A spin-2 Bose gas with collision energies 5, 0, 4: bounds for all particle numbers

N bosons of spin f = 2 share one spatial mode, so each has 5 states. With n_F the number of pairs of total spin F = 0, 2, 4,
H = 5 n₀ + 4 n₄.
Bound the ground-state energy E_N for every N, and the energy per pair e = lim 2E_N/N².

After allowing for any numerical error, bounds are rounded outwards (lower ones down, upper ones up).

The energy per pair is linear in the fractions x_F of pairs with each F, and any condensate bounds it from above. In one Zeeman state the x_F are squared Clebsch–Gordan coefficients, and the energies are about 4 for |2⟩, 2.286 for |1⟩ and 3.057 for |0⟩. The lowest has x = (0, 3/7, 4/7). Among all superpositions of two Zeeman states, the following have the two lowest interior minima. The state √p |2⟩ + √(1 − p) |−1⟩ has 4 p² + (16/7) (1 − p)² + (8/7) p(1 − p), which is 12/7 ≤ 1.715 at p = 1/3. The state √p |2⟩ + √(1 − p) |0⟩ has 4 p² + (107/35) (1 − p)² + (24/7) p(1 − p), which is 2276/889 ≤ 2.561 at p = 47/127. A search over all 5 amplitudes finds nothing below the best of these, so e ≤ 1.715, with x ≈ (0, 0.571, 0.429).

For k = 1, …, 4, the rank-k multipole's square, N + 2 Σ R_k(F) n_F with the 6j symbol R_k(F) = 5{2 2 F; 2 2 k}, isn't negative. So G_k = Σ R_k(F) x_F ≥ −1/(N − 1), which tends to 0. Minimizing over the x_F under such conditions bounds e from below. Start from e ≥ 0 at x₂ = 1, and each time impose the violated one that gains most.
1. G₁ = (−6 x₀ − 3 x₂ + 4 x₄)/6 is −0.5 there. Imposing G₁ ≥ 0 gives e ≥ 1.714, at x₂ = 4/7 and x₄ = 3/7. In its place, G₂ (which was −0.21) would give 0.882.
All 4 now hold. As Σ x_F = 1,
5 x₀ + 4 x₄ = 12/7 + (24/7) G₁ + (47/7) x₀,
so for every N, (12/7) N(N − 1) − (24/7) N ≤ 2E_N ≤ (12/7) N(N − 1).

The two sides meet: e = 12/7, against a mean of 41/15 over all pair states. So the condensate √(1/3) |2⟩ + √(2/3) |−1⟩ is a global minimum, and any other also has G₁ = x₀ = 0. Unrounded, the best condensate has G₁ = 0, G₂ = 0, G₃ ≈ 0.36, G₄ ≈ 0.17.

At finite N, the bounds on E_N are:
N | ≥ (same certificate) | ≥ (linear program at this N) | ≤ (diagonalization) | ≤ (condensate)
9 | 46.2 | 46.2 | 46.3 | 61.8
12 | 92.5 | 92.5 | 92.6 | 113.2
16 | 178.2 | 178.2 | 180.1 | 205.8
24 | 432.0 | 432.0 | 432.1 | 473.2
40 | 1268.5 | 1268.5 | 1270.3 | 1337.2